Ground-state bootstrap of two planar rotors with nematic coupling

The angles φⱼ have period 2π, and nⱼ = −i ∂/∂φⱼ has no cut-off. H = n₁² + n₂² + V, with
  V = 4 cos φ₁ + 4 cos φ₂ + 2 cos(φ₁ − φ₂) − 4 cos(2φ₁ − 2φ₂).
Bound the ground energy E₀ on both sides.

Bounds, including derived ones, are rounded outwards (lower ones down, upper ones up). Gaps and growth factors come from the printed numbers.

The ground state is invariant under (φ₁, φ₂) → (−φ₁, −φ₂) and (φ₁, φ₂) → (φ₂, φ₁). For an angle θ, write i[H, θ] = 2κm with [θ, m] = i, and V′ = i[m, V]. The stationarity of m sin tθ is the recursion 2κt⟨m cos tθ m⟩ = ⟨V′ sin tθ⟩ − ½κt³⟨cos tθ⟩. For instance, at t = 1:
  θ = 2φ₁ − 2φ₂: κ = 8, m = 0.25n₁ − 0.25n₂, V′ = −sin φ₁ + sin φ₂ − sin(φ₁ − φ₂) + 4 sin(2φ₁ − 2φ₂)
    ⟨m cos θ m⟩ = (4 − ⟨cos(φ₁ − φ₂)⟩ − ⟨cos(2φ₁ − φ₂)⟩ − ⟨cos(φ₁ − 2φ₂)⟩ − 8⟨cos(2φ₁ − 2φ₂)⟩ + ⟨cos(3φ₁ − 2φ₂)⟩ + ⟨cos(2φ₁ − 3φ₂)⟩ + ⟨cos(3φ₁ − 3φ₂)⟩ − 4⟨cos(4φ₁ − 4φ₂)⟩)/32
  θ = φ₁: κ = 1, m = n₁, V′ = −4 sin φ₁ − 2 sin(φ₁ − φ₂) + 8 sin(2φ₁ − 2φ₂)
    ⟨m cos θ m⟩ = −1 − 0.25⟨cos φ₁⟩ − 0.5⟨cos φ₂⟩ + ⟨cos 2φ₁⟩ + 0.5⟨cos(2φ₁ − φ₂)⟩ + 2⟨cos(φ₁ − 2φ₂)⟩ − 2⟨cos(3φ₁ − 2φ₂)⟩
  θ = φ₁ − φ₂: κ = 2, m = 0.5n₁ − 0.5n₂, V′ = −2 sin φ₁ + 2 sin φ₂ − 2 sin(φ₁ − φ₂) + 8 sin(2φ₁ − 2φ₂)
    ⟨m cos θ m⟩ = −0.25 − 0.25⟨cos φ₁⟩ − 0.25⟨cos φ₂⟩ + 0.75⟨cos(φ₁ − φ₂)⟩ + 0.25⟨cos(2φ₁ − φ₂)⟩ + 0.25⟨cos(φ₁ − 2φ₂)⟩ + 0.25⟨cos(2φ₁ − 2φ₂)⟩ − ⟨cos(3φ₁ − 3φ₂)⟩

For a real periodic F, H is the local energy ε = (H exp F)/exp F plus a positive form in the operators ∂ⱼ − ∂ⱼF. Take
  F = −cos φ₁ − cos φ₂ + 0.3 cos(2φ₁ − 2φ₂)
  ∂₁F = sin φ₁ − 0.6 sin(2φ₁ − 2φ₂)
  ∂₂F = sin φ₂ + 0.6 sin(2φ₁ − 2φ₂)
  ε = −1.36 + 3 cos φ₁ + 3 cos φ₂ + 0.5 cos 2φ₁ + 2 cos(φ₁ − φ₂) + 0.5 cos 2φ₂ + 0.6 cos(2φ₁ − φ₂) + 0.6 cos(φ₁ − 2φ₂) − 1.6 cos(2φ₁ − 2φ₂) − 0.6 cos(3φ₁ − 2φ₂) − 0.6 cos(2φ₁ − 3φ₂) + 0.36 cos(4φ₁ − 4φ₂)
A sum of squares proves ε ≥ −6.14, so E₀ ≥ −6.14. With more harmonics,
  F = −1.25 cos φ₁ − 1.25 cos φ₂ − 0.11 cos(φ₁ − φ₂) − 0.12 cos(2φ₁ − φ₂) + 0.01 cos(φ₁ − 2φ₂) + 0.32 cos(2φ₁ − 2φ₂) + 0.06 cos(3φ₁ − 2φ₂)
  ε = −2.04385 + 2.3617 cos φ₁ + 2.8462 cos φ₂ + 0.62705 cos 2φ₁ + 0.0048 cos(φ₁ + φ₂) + 1.7034 cos(φ₁ − φ₂) + 0.79375 cos 2φ₂ + 0.3705 cos(2φ₁ − φ₂) + 0.9875 cos(φ₁ − 2φ₂) + 0.45 cos(3φ₁ − φ₂) − 1.0654 cos(2φ₁ − 2φ₂) − 0.025 cos(φ₁ − 3φ₂) + 0.0196 cos(3φ₁ − 2φ₂) − 0.8033 cos(2φ₁ − 3φ₂) − 0.189 cos(4φ₁ − 2φ₂) − 0.2956 cos(3φ₁ − 3φ₂) + 0.00025 cos(2φ₁ − 4φ₂) − 0.2634 cos(4φ₁ − 3φ₂) + 0.0192 cos(3φ₁ − 4φ₂) − 0.0576 cos(5φ₁ − 3φ₂) + 0.4138 cos(4φ₁ − 4φ₂) + 0.192 cos(5φ₁ − 4φ₂) + 0.0234 cos(6φ₁ − 4φ₂)
Now ε ≥ −5.68, so E₀ ≥ −5.68.

At level L, an operator O combines products of up to L of V's exponentials, and of up to L − 1 with one nⱼ. Every state has ⟨O†O⟩ ≥ 0, and the ground state is stationary and has ⟨O†[H, O]⟩ ≥ 0 too. The least and greatest ⟨H⟩ that they allow bound E₀, by exactly checked semidefinite duals. The gap is from the lower bound to the best trial energy, relative to the zero-point energy, E₀ − min V ≈ 4.75.

L | operators | lower, from ⟨O†O⟩ alone | lower | upper | gap | seconds
1 | 11 | −5.68 | −5.51 | none | 0.055 | 0.1
2 | 45 | −5.2522 | −5.2495 | −2.58 | 3.9×10⁻⁴ | 0.4
3 | 109 | −5.24817 | −5.247676 | −3.14 | 4.0×10⁻⁶ | 5

Trial states give E₀ ≤ −4.99 (a product state) and E₀ ≤ −5.247657 (all |nⱼ| ≤ 15). With constraints left out at level 2:

restriction | lower | distance from the best trial energy grows by
no exponential multiplies an nⱼ | −5.265 | ×9.4
only multiples of one term's angle | −5.2520 | ×2.4
⟨O†[H, O]⟩ ≥ 0 only at level 1, stationarity kept | −5.2514 | ×2.0
no new operator uses 2φ₁ − 2φ₂ | −5.270 | ×12
no new operator uses φ₁ − φ₂ | −5.2510 | ×1.8

The constraints bound other means too. The last two columns are uncertified.

mean of | certified at level 2, with ⟨H⟩ ≤ the trial energy | an optimum of ⟨O†O⟩ ≥ 0 at level 1 | product state
cos(2φ₁ − 2φ₂) | [0.4759, 0.4812] | 0.55 | 0.36
cos(φ₁ − φ₂) | [0.794, 0.809] | 0.67 | 0.77
cos φ₁ | [−0.8596, −0.8538] | −0.80 | −0.88
n₁² | [0.949, 0.968] | 0.77 | 0.97
n₁n₂ | [−0.315, −0.301] | −0.23 | 0 within 10⁻⁴

The mean of 2 cos(φ₁ − φ₂) is provably positive, so that term is frustrated. O = −sin φ₁ − sin φ₂ has zero mean, ⟨O[H, O]⟩ ≤ 1.555 and ⟨O²⟩ ≥ 0.567, so E₁ − E₀ ≤ 2.743 (diagonalization gives 2.613). The harmonic approximation min V + ½Σω, with min V ≈ −10 and ω ≈ 2.83, 8, gives −4.585, which is provably too high.